Intermediate Hamiltonians for the Hulthén potential

In the continuum in three dimensions, H = −½∇² + V(r) in atomic units, with V(r) = −0.025/(e^(0.025r) − 1). Bound the lowest level E with ℓ = 2 and with ℓ = 3, by splitting off a solvable Coulomb Hamiltonian H₀ and projecting the rest on N functions. Errors, in brackets, are relative to the binding energy.

Bounds are rounded outwards (lower ones down, upper ones up), and the Sturmians' κ and Z in the safe direction. Errors come from the printed numbers.

Write H = H₀ + W with W > 0. By Cauchy–Schwarz, W ≥ Σ|i⟩(B⁻¹)ᵢⱼ⟨j| for any N functions, where Bᵢⱼ = ⟨i|1/W|j⟩. Bazley takes H₀'s lowest eigenstates, so the levels are bounded below by those of an N×N matrix, but capped at the first level of H₀ that is left out. Ritz's upper bound uses ⟨i|W|j⟩ in place of B⁻¹. Integrals and eigenvalues are enclosed in interval arithmetic, and errors are measured from the middle of a validated node count's interval. The tables give that matrix's lowest eigenvalue, the cap, and the resulting bounds.

For ℓ = 2, −0.043603051 < E < −0.043603050, and the next level is between −0.0198463 and −0.0198462. The base potential −1.05/r leaves W = 1.05/r − 0.025/(e^(0.025r) − 1). H₀'s levels begin −49/800, −441/12800 and −0.02205, and its first two reduced radial functions are r³e^(−7r/20) and (1 − 7r/80)r³e^(−21r/80). In the first, ⟨1/W⟩ ≈ 57.2897, whose inverse 0.0174551 replaces ⟨W⟩ ≈ 0.0178133. For N = 2, with normalized functions, B ≈ [[57.2897, −5.37425], [−5.37425, 69.6579]] and B⁻¹ ≈ [[0.0175824, 0.00135652], [0.00135652, 0.0144605]].
N | matrix's lowest | cap | lower | Ritz | lower, next level
1 | −0.043795 | −441/12800 | −0.04380 (0.45%) | −0.04343 (0.40%) | −0.0345 (74%)
2 | −0.043745 | −0.02205 | −0.04375 (0.34%) | −0.043544 (0.14%) | −0.0221 (11%)
3 | −0.043725 | −49/3200 | −0.04373 (0.29%) | −0.043563 (0.092%) | −0.019936 (0.45%)
4 | −0.043715 | −9/800 | −0.04372 (0.27%) | −0.043570 (0.076%) | −0.019930 (0.42%)
6 | −0.043706 | −49/7200 | −0.04371 (0.25%) | −0.043576 (0.062%) | −0.019922 (0.38%)

The deeper base −2.6/r, tuned for N = 6, has the levels −169/450, −0.21125 and −0.1352. In its lowest state, ⟨1/W⟩ ≈ 2.438366, whose inverse 0.410111 replaces ⟨W⟩ ≈ 0.474512. For N = 2, with normalized functions, B ≈ [[2.438366, −0.7528189], [−0.7528189, 4.723269]] and B⁻¹ ≈ [[0.431336, 0.0687486], [0.0687486, 0.222675]].
N | matrix's lowest | cap | lower | Ritz | lower, next level
1 | 0.03456 | −0.21125 | −0.212 (386%) | 0.099 (327%) | −0.212 (968%)
2 | −0.03863 | −0.1352 | −0.1352 (210%) | −0.0357 (18%) | −0.136 (585%)
3 | −0.0435325 | −169/1800 | −0.0939 (115%) | −0.04341 (0.44%) | −0.0939 (373%)
4 | −0.0436156 | −169/2450 | −0.0690 (58%) | −0.043586 (0.039%) | −0.0690 (248%)
6 | −0.0436157 | −169/4050 | −0.043616 (0.030%) | −0.043586 (0.039%) | −0.0418 (111%)
The cap sets the lower bound on E at N = 1, 2, 3 and 4.

Bound Coulomb states are not complete, but the Sturmians Sₙ, which are r³ e^(−κr) times Laguerre polynomials orthonormal in the weight 1/r, are. With a base −Z/r, they make H₀ + ½κ² diagonal, with entries κ(n + 3) − Z for n = 0, 1, …. Projecting W on Sₙ/r then proves E ≥ −½κ² if that diagonal plus B⁻¹ is positive, and no omitted entry is negative. Any Z ≥ 1 keeps W positive, and Z is taken about as large as the omitted entries allow. The Ritz column uses its own κ, at which −½κ² is its result. For N = 1, κ = 0.295383 and Z = 1.18 give the entries −0.293851 and 0.001532, and B⁻¹ ≈ 0.29385115 lifts the first to 1.5×10⁻⁷. For N = 2, κ = 0.2953082 and Z = 1.47 give the entries −0.5840754, −0.2887672 and 0.006541. Then B ≈ [[1.70306685, 0.128926960], [0.128926960, 1.62429902]], and the sum [[0.006650180, −0.04688820], [−0.04688820, 0.3306047]] has determinant 7.7×10⁻⁸.
N | κ | Z | lower | Sturmian Ritz | time
1 | 0.295383 | 1.18 | −0.043626 (0.053%) | −0.04283 (1.8%) | 0.2 s
2 | 0.2953082 | 1.47 | −0.04360347 (0.00096%) | −0.043582 (0.048%) | 0.5 s
From below, two Sturmians beat the best result with six bound states.

For ℓ = 3, −0.0196910954 < E < −0.0196910952, and the next level is between −0.0091522 and −0.0091521. With the base −1.05/r, H₀'s levels begin −441/12800, −0.02205 and −49/3200, and its first two reduced radial functions are r⁴e^(−21r/80) and (1 − 21r/400)r⁴e^(−21r/100). In the first, ⟨1/W⟩ ≈ 67.78476, whose inverse 0.01475258 replaces ⟨W⟩ ≈ 0.0148921. For N = 2, with normalized functions, B ≈ [[67.7848, −4.95074], [−4.95074, 77.9009]] and B⁻¹ ≈ [[0.0148214, 0.000941924], [0.000941924, 0.0128967]].
N | matrix's lowest | cap | lower | Ritz | lower, next level
1 | −0.01970055 | −0.02205 | −0.0221 (12%) | −0.01956 (0.67%) | −0.0221 (141%)
2 | −0.0197157 | −49/3200 | −0.019716 (0.13%) | −0.019663 (0.14%) | −0.01532 (67%)
3 | −0.0197124 | −9/800 | −0.019713 (0.11%) | −0.019675 (0.082%) | −0.01125 (23%)
4 | −0.0197103 | −441/51200 | −0.019711 (0.10%) | −0.019679 (0.061%) | −0.009168 (0.17%)
6 | −0.0197081 | −0.0055125 | −0.019709 (0.091%) | −0.0196824 (0.044%) | −0.009168 (0.17%)
The cap sets the lower bound on E at N = 1.

The deeper base −1.9/r, tuned for N = 6, has the levels −361/3200, −0.0722 and −361/7200. In its lowest state, ⟨1/W⟩ ≈ 9.25269, whose inverse 0.108077 replaces ⟨W⟩ ≈ 0.118882. For N = 2, with normalized functions, B ≈ [[9.25269, −2.36569], [−2.36569, 14.9045]] and B⁻¹ ≈ [[0.112648, 0.0178799], [0.0178799, 0.0699318]].
N | matrix's lowest | cap | lower | Ritz | lower, next level
1 | −0.00474 | −0.0722 | −0.0722 (267%) | 0.0061 (131%) | −0.0722 (689%)
2 | −0.019127 | −361/7200 | −0.0502 (155%) | −0.01877 (4.7%) | −0.0502 (449%)
3 | −0.01969286 | −361/9800 | −0.0369 (87%) | −0.0196815 (0.049%) | −0.0369 (303%)
4 | −0.01969422 | −361/12800 | −0.0283 (44%) | −0.0196858 (0.027%) | −0.0283 (209%)
6 | −0.01969422 | −0.01805 | −0.0196943 (0.016%) | −0.0196860 (0.026%) | −0.01805 (97%)
The cap sets the lower bound on E at N = 1, 2, 3 and 4.

With Sturmians, the entries are κ(n + 4) − Z. For N = 1, κ = 0.21 and Z = 1.05 give the entries −0.21 and 0, and B⁻¹ ≈ 0.248960 lifts the first to 0.039. For N = 2, κ = 0.198477 and Z = 1.19 give the entries −0.396092, −0.197615 and 0.000862. Then B ≈ [[2.4627864, 0.41025022], [0.41025022, 2.3399712]], and the sum [[0.0221675, −0.0733304], [−0.0733304, 0.242597]] has determinant 4.2×10⁻⁷.
N | κ | Z | lower | Sturmian Ritz | time
1 | 0.21 | 1.05 | −0.0221 (12%) | −0.0182 (7.6%) | 0.3 s
2 | 0.198477 | 1.19 | −0.0196966 (0.028%) | −0.01955 (0.72%) | 0.5 s
3 | 0.1984512 | 1.38 | −0.01969144 (0.0018%) | −0.019680 (0.056%) | 0.9 s
4 | 0.198449531 | 1.58 | −0.019691109 (0.000070%) | −0.01969048 (0.0031%) | 1.2 s
From below, three Sturmians beat the best result with six bound states.